A one-dimensional cluster A₂BC with contact forces

The real line holds two bosons A of mass 4, one particle B of mass 4 and one particle C of mass 9. H = Σpᵢ²/2mᵢ + Σgᵢⱼδ(xᵢ − xⱼ) over six pairs (ħ = 1), where g(AA) = 1, g(AB) = 0, g(AC) = −1 and g(BC) = −4. Is A₂BC stable, and where is the bottom E of its spectrum?

Decimal bounds, including those on the margin of stability, are rounded outwards (lower ones down, upper ones up). Percentages come from the printed bounds.

A pair of reduced mass μ has the cusp exp(−κ|x|), with κ = −μg: κ(AA) = −1 × 2 = −2, κ(AB) = 0 × 2 = 0, κ(AC) = 1 × 36/13 = 36/13 and κ(BC) = 4 × 36/13 = 144/13. So AC is bound at −½ × 36/13 × 1 = −18/13 and BC is bound at −½ × 144/13 × 4 = −288/13.

Hall–Post: the internal kinetic energy is the sum of the pairs' relative ones with weights (mᵢ + mⱼ)/21, and each weight divides that pair's energy. Dropping the AA repulsion leaves E ≥ −2 × (18/13)/(13/21) − (288/13)/(13/21) = −6804/169 ≥ −40.2604.

Barta: E is at least the least Hψ/ψ of any positive ψ. The product ψ of the six cusps cancels every δ, and decays in each gap at the rate a = Σκ of the pairs spanning it. With vᵢ = −∂ᵢ ln ψ/mᵢ, the six orderings up to reflection have
ordering | a | v | Hψ/ψ = −Σ½mv² | probability, rounded to sum to 1
AABC | 10/13, 72/13, 216/13 | −5/26, −31/26, −36/13, 24/13 | −25/338 − 961/338 − 2592/169 − 2592/169 = −5677/169 | 0.0725
AACB | 10/13, 72/13, 144/13 | −5/26, −31/26, −8/13, 36/13 | −25/338 − 961/338 − 288/169 − 2592/169 = −3373/169 | 0.1087
ABAC | 10/13, 154/13, 216/13 | −5/26, −36/13, −31/26, 24/13 | −25/338 − 2592/169 − 961/338 − 2592/169 = −5677/169 | 0.0339
ABCA | 10/13, 154/13, 10/13 | −5/26, −36/13, 16/13, 5/26 | −25/338 − 2592/169 − 1152/169 − 25/338 = −3769/169 | 0.7318
ACAB | 10/13, 154/13, 144/13 | −5/26, −16/13, 5/26, 36/13 | −25/338 − 1152/169 − 25/338 − 2592/169 = −3769/169 | 0.0508
BAAC | 144/13, 154/13, 216/13 | −36/13, −5/26, −31/26, 24/13 | −2592/169 − 25/338 − 961/338 − 2592/169 = −5677/169 | 0.0023
The least value, in AABC, ABAC and BAAC, proves E ≥ −5677/169 ≥ −33.5918. The probabilities go as 1/Πa, and averaging with their unrounded values gives E ≤ −6959/299 ≤ −23.2742.

The v need not be a gradient. Squaring ∂ᵢ + mᵢvᵢ proves E ≥ −max Σ½mv² whenever the separation speeds of two neighbours, before and after their exchange, add up to at least −2g: −2 for AA, 0 for AB, 2 for AC and 8 for BC. The optimum rounds to this, with v reversed and negated in mirror images.
ordering | v | Σ½mv²
AABC | 0, −0.87, −2.52, 1.51 | 24.47505
AACB | 0, −0.99, −0.92, 3.05 | 24.374
ABAC | −0.34, −2.43, −0.78, 1.57 | 24.34985
ABCA | −0.67, −2.82, 1.18, 0.83 | 24.4462
ACAB | −0.53, −1.29, 0.64, 2.79 | 24.43765
BAAC | −2.26, −0.17, −1.17, 1.59 | 24.38725
In ABCA, for instance, AB has −2.15 + 2.15 = 0 with BACA, BC has 4 + 4 = 8 with ACBA and CA has −0.35 + 2.35 = 2 with ABAC. Hence E ≥ −24.47505.

For an upper bound, let the rate in a gap depend freely on the two groups that it separates: a = 1.9 for A–ABC, 11.9 for B–A₂C, 15.1 for C–A₂B, 5.3 for A₂–BC and 12.9 for AB–AC.
ordering | probability | v | Σ½mv² | contacts Σga
AABC | 0.1531 | −0.475, −0.85, −2.45, 151/90 | 26.57 | 1.9 − 60.4 = −58.5
AACB | 0.1943 | −0.475, −0.85, −11/15, 2.975 | 22.02 | 1.9 − 5.3 − 47.6 = −51
ABAC | 0.0629 | −0.475, −2.75, −0.55, 151/90 | 28.85 | −15.1
ABCA | 0.4999 | −0.475, −2.75, 11/9, 0.475 | 22.75 | −51.6 − 1.9 = −53.5
ACAB | 0.0798 | −0.475, −11/9, 0.25, 2.975 | 25.00 | −1.9 − 12.9 = −14.8
BAAC | 0.0100 | −2.975, −0.25, −0.55, 151/90 | 31.10 | 12.9 − 15.1 = −2.2
The unrounded entries give E ≤ −23.9213, and sums of 3, 8 and 24 such functions, with identical particles told apart and then symmetrized, give −23.9503, −24.0363 and −24.0725 (1.3 s).

Against E ≤ −24.0725, relative gaps are 67% for Hall–Post, 40% for Barta and 1.5% for the unrounded v, whose bound is −24.4251 (10 ms). Dropping the AA repulsion lowers that to −25.235. Uncertified, the optimum's multipliers (and the trial state) give probability 0.325 (0.444) to ABCA, 0.268 (0.216) to AACB and 0.242 (0.181) to AABC, the trial state's three likeliest orderings, while ⟨δ⟩ is 0.11 (0.63) for AA, 1.81 (1.85) for AB, 2.30 (2.21) for AC and 11.09 (11.07) for BC.

The same bound on the fragments gives thresholds of at least −23.6732 for A + ABC, −288/13 for A₂ + BC, at least −2.1954 for B + A₂C, −18/13 for AB + AC and 0 for C + A₂B. So A₂BC is stable, by at least 0.3993, or about 1.7% of |E|.